Glauber dynamics of the three-state Potts model on the square lattice

Every site of the square lattice (each site has 4 neighbours) has a colour a, b or c. A configuration's weight has a factor 1/2 per bond with equal colours and 1/2 per a. At rate 1 each site is redrawn given the rest. Bound the generator's least nonzero decay rate Δ, for all large periodic systems whose sides are multiples of 6 cells.

All bounds and ranges are rounded outwards (lower limits down, upper ones up). The percentage width comes from the printed bounds.

Dobrushin's bound. A one-site difference between two coupled copies heals at rate 1. It spreads to a neighbour no faster than its influence, the total variation by which it changes that neighbour's law. So Δ ≥ 1 − Σ influence. Throughout, outside neighbours are treated as independent, even if shared or adjacent, which only adds cases. A site's law, as one neighbour (the partner) changes, with one row for each value of its odds, up to symmetry:
other neighbours | odds a:b:c without the partner | odds if the partner is a, b, c | influence
aaa | 1:16:16 | 1:32:32, 1:8:16, 1:16:8 | 8/25
abb | 1:1:4 | 1:2:8, 2:1:8, 1:1:2 | 5/22
abc | 1:2:2 | 1:4:4, 1:1:2, 1:2:1 | 1/4
aab | 1:4:8 | 1:8:16, 1:2:8, 1:4:4 | 28/99
Here 1 − (4·0.32) is −7/25, so it fails.

Pairs. Minus the generator is a sum H of projectors hₓ = 1 − (conditional average over site x), which commute unless adjacent, so H² ≥ H + Σ{h,h′} over bonds. Also {h,h′} ≥ −c(h + h′), with c the two sites' maximal correlation given the rest. The largest distinct values:
their odds without each other | joint weights | c²
1:16:16, 1:16:16 | [[1,32,32], [32,256,512], [32,512,256]] | 64/625
So the largest c equals the largest influence, and this gains nothing on Dobrushin.

Clusters. A semidefinite program shares the products in H² among the bonds and the connected sets of k sites, so that each set's Σb{h,h′} + Σah is ≥ 0 for every boundary. Then Δ ≥ 1 − Σa, summed over the sets that contain a site.
k | shapes | boundary cases | Δ ≥ (each a constant) | Δ ≥ (each a depends on the neighbours) | unknowns in the latter | seconds
2 | 1 | 55 | fails (≈ −0.28) | fails (≈ −0.0013) | 30 | 0.1
3 | 1 | 385 | fails (≈ −0.19) | 0.0750 | 98 | 9.8
Without the positive products of non-neighbours, k = 3 gives 0.0597.

Upper bound. Δ ≤ ⟨H²⟩/⟨H⟩ for any test function. Take Σεₓuₓ, with u = 0, 1, −1 on a, b, c and ε alternating in sign. With dₓ = hₓuₓ, the ratio is 1 + 2Σ_bonds Re(ε*ε′)⟨dd′⟩/Σ_sites |ε|²⟨d²⟩. Each average lies between its extremes over all boundary conditions of a surrounding patch:
patch | ⟨d²⟩ | ⟨dd′⟩ | Δ ≤
8 sites (0.08 s) | 0.484 to 0.671 | 0.081 to 0.14 | 0.518
10 sites (0.2 s) | 0.505 to 0.655 | 0.086 to 0.136 | 0.475
12 sites (1 s) | 0.525 to 0.649 | 0.089 to 0.131 | 0.452
Per cell, the last is 1 + (−4·0.089)/(0.649). So 0.0750 ≤ Δ ≤ 0.452, a width of 83% of the upper bound.